Which of these steps are valid? Checking proposed lower bounds for the ⁴P energy of Zn²³⁺

In Zn²³⁺, N = 7 electrons move around a fixed nucleus of charge Z = 30. In atomic units their nonrelativistic Hamiltonian is H = Σ h_i + Σ 1/r_ij, with h = −½∇² − Z/r and the second sum over the 21 pairs. We bound E, the lowest energy with total spin S = 3/2, orbital angular momentum L = 1 and even parity, in the continuum and not just in a basis set. H conserves those and the z components of S and L, so we fix them all. States and levels of H always mean those of this sector. Working is shown rounded, but the final bounds have been verified in interval arithmetic from the exact integrals. Bounds on E are rounded outwards, and other bounds may be too. Some working uses unrounded values, so its last digits may not match, and a number printed as zero may only be small.

Shells and pairs
The levels of h are −Z²/2n², which is −450 for the K shell (1s) and −112.5 for the L shell (2s and 2p). Call everything orthogonal to them external, or X. There h ≥ −Z²/18 = −50.0. The lowest occupation of the shells is K²L⁵, with a one-electron energy of −(13/8)Z² = −1462.5. Its only ⁴P term comes from the configuration 1s² 2s 2p⁴. Call it Φ. Here are the hydrogenic pair states, with the mean number of pairs that Φ has in each.
pair | number | ⟨r₁₂⟩ | ⟨1/r₁₂⟩
1s² ¹S | 1 | 0.07292 | 18.75
1s2s ¹S | 1/2 | 0.2057 | 6.955
1s2s ³S | 3/2 | 0.2087 | 5.638
1s2p ¹P° | 2 | 0.1703 | 7.796
1s2p ³P° | 6 | 0.1794 | 6.772
2s² ¹S | 0 | 0.2822 | 4.512
2s2p ¹P° | 1/2 | 0.2242 | 5.742
2s2p ³P° | 7/2 | 0.2969 | 3.984
2p² ¹S | 1/3 | 0.2277 | 6.504
2p² ³P | 4 | 0.2406 | 4.922
2p² ¹D | 5/3 | 0.2355 | 5.555
The pairs 2s² ¹S and 2p² ¹S have the same symmetry. The element between them is 0.06292 for r₁₂.

The upper bound
Summed over the pairs, the repulsion is 18.75 + (1/2)·6.955 + (3/2)·5.638 + 2·7.796 + 6·6.772 + (1/2)·5.742 + (7/2)·3.984 + (1/3)·6.504 + 4·4.922 + (5/3)·5.555 = 134.8, so the hydrogenic state has the energy −1327.7. With Z − q in place of Z in its orbitals, it has −(13/8)(Z² − q²) + 4.495(Z − q). That is least at q = 1.38, and gives E ≤ −1330.7. Hydrogenic orbitals with the separate charges 29.6 for 1s, 28.3 for 2s and 27 for 2p, made orthogonal in order of n, give E ≤ −1332.9.

A valid lower bound to start from
Bazley's inequality says that 1/r₁₂ ≥ Π(Π r₁₂ Π)⁻¹Π for any projector Π on pair states. For each pair we may choose Π according to where the other electrons are, since that commutes with everything that acts on the pair. Take Π to project on the KK, KL or LL pair states, whichever makes the number of K electrons 2. The resulting Hamiltonian conserves the occupation of the shells. With two K electrons, each pair within the K and L shells keeps a repulsion of 1/⟨r₁₂⟩. The exception is 2s² ¹S with 2p² ¹S, whose 2 × 2 matrix has to be inverted. That gives them 3.777 and 4.679, with −1.044 between them. All other pairs keep nothing.

Φ keeps a repulsion of 13.71 + (1/2)·4.862 + (3/2)·4.791 + 2·5.873 + 6·5.575 + (1/2)·4.460 + (7/2)·3.368 + (1/3)·4.679 + 4·4.156 + (5/3)·4.247 = 107.8, which gives an energy of −1354.7. Each other occupation that occurs in the sector has a floor under its energy.
occupation | one-electron energy ≥ | lowest term | repulsion kept | floor
K²L⁴X | −1400.0 | 1s² 2s² 2p² with 1s² 2p⁴ ³P | 78.0 | −1322.0
K²L³X² | −1337.5 | 1s² 2s² 2p with 1s² 2p³ ²P° | 55.2 | −1282.3
Of the remaining occupations that symmetry doesn't rule out, K²L²X³ has the lowest floor, −1238.5.
So −1354.7 ≤ E ≤ −1332.9. Here, as exercises, are some proposals for other steps that a proof might take. We set them knowing the answers, and any of them may be wrong on purpose. An operator inequality has to hold in every state, so one test function can refute it, but only an argument can confirm it.

Proposal 1
Keep part of the repulsion in all the other pair states too. With ψ = 1s2s ³S, V = 1/r₁₂ and Q = 1 − |ψ⟩⟨ψ|, use V ≥ 4.09|ψ⟩⟨ψ| + 0.4QVQ.
Check: Bazley's loss Δ = 5.638 − 1/0.2087 = 0.847 is a Schur complement: it is what the coupling QVψ costs when all of QVQ is there to resist it. With only 0.6 of QVQ left, the cost is Δ/0.6 = 1.41, and it is reached by f = [1 + c(r₁₂ − ⟨r₁₂⟩)]ψ with c = 1/(0.6⟨r₁₂⟩) = 7.99. So ψ can keep up to 4.227, and the step is valid.

Proposal 2
Give both ψ = 2p² ¹S and the excited pair ψ′ = 2p3p ¹S some repulsion, with 1/r₁₂ ≥ 3.44|ψ⟩⟨ψ| + 2.2|ψ′⟩⟨ψ′|.
Check: The mean distances are 0.2277 and 0.4345, whose inverses are 4.39 and 2.30, so each term would be valid alone. But the two states have the same symmetry, and r₁₂ has an element of size 0.0629 between them. The sum is valid exactly if the 2 × 2 matrix of r₁₂ is at most diag(1/3.44, 1/2.2). The diagonal margins are 0.0630 and 0.0200, and their geometric mean, 0.0355, has to be at least that element. So the step is false. The second coefficient would have to come down to 1/(0.4345 + 0.0629²/0.0630) = 2.01.

Proposal 3
Suppose that an outer electron feels the screening potential 4.2/(r + 0.075). Make its levels exactly solvable, with 4.2/(r + 0.075) ≥ 1.7/r − 0.013/r².
Check: Multiplied by r²(r + 0.075), this says that 2.50r² − 0.115r + 0.000975 ≥ 0. That needs 0.115 to be at most 2√(2.50·0.000975) = 0.0987. So the step is false. At r = 0.0229 the two sides are 42.9 and 49.4.

Proposal 4
Turn a pair term into a one-electron term. If there are n 2p electrons, the number of pairs among them is at least 3.5n − 8.
Check: There are n(n − 1)/2 pairs. In Φ that is 6, against 6. Completing the square for any real n would need the constant 4²/2 = 8. But n is a whole number, and 3.5n − n(n − 1)/2 is then at most 8, which it reaches at n = 4. So the step is valid.

Proposal 5
Pay for the singularity with Hardy's inequality. For singlet pairs such as 1s2s ¹S, use −½∇₁² − ½∇₂² ≥ 1/r₁₂².
Check: The pair's kinetic energy is that of its centre of mass, which can be as small as we like, plus −∇² in the relative position. A singlet's relative motion has even angular momentum, at least l = 0. Writing its radial function as y(log r)/√r turns ⟨−∇² − c/r²⟩ into ∫[y′² + ((l + ½)² − c)y²], and y can vary as slowly as we like. So the limit is c = 0.25, and the step is false. That pair state alone wouldn't have told us, as its two sides are 562.5 and 123.

Proposal 6
Use Onsager's inequality, Σ 1/r_ij ≥ Σ (w∗σ)(r_i) − ½∫σ(w∗σ) − Nw(0)/2 for any charge σ, with w(r) = 1/r for r > 0.078, and (3 − r²/0.078²)/0.156 within.
Check: This w is at most 1/r. The argument also needs the w-energy of the electrons minus σ to be nonnegative, so the Fourier transform of w must be nonnegative. This w is the potential of a charged ball, with the transform (4π/k²)·3(sin u − u cos u)/u³, where u = 0.078k. That is negative at k = 77, so the argument is false.

Proposal 7
Raise the floor under external p electrons. Count the p orbitals χ with radial part r² exp(−5.5r) along with the K and L shells. Then every p orbital orthogonal to all of these has ⟨h⟩ ≥ −28.1.
Check: Made orthogonal to 2p, χ has the weight 0.679 in 3p, at −50.0, and 0.319 in 4p, at −28.1. The combination of those two that is orthogonal to χ has ⟨h⟩ = −(0.319·50.0 + 0.679·28.1)/0.998 = −35.1. So the step is false. In the other direction, an orbital orthogonal to χ has a weight of at most 1 − 0.679 in 3p, and the rest is at −28.1 or above. So ⟨h⟩ ≥ −35.2 is valid.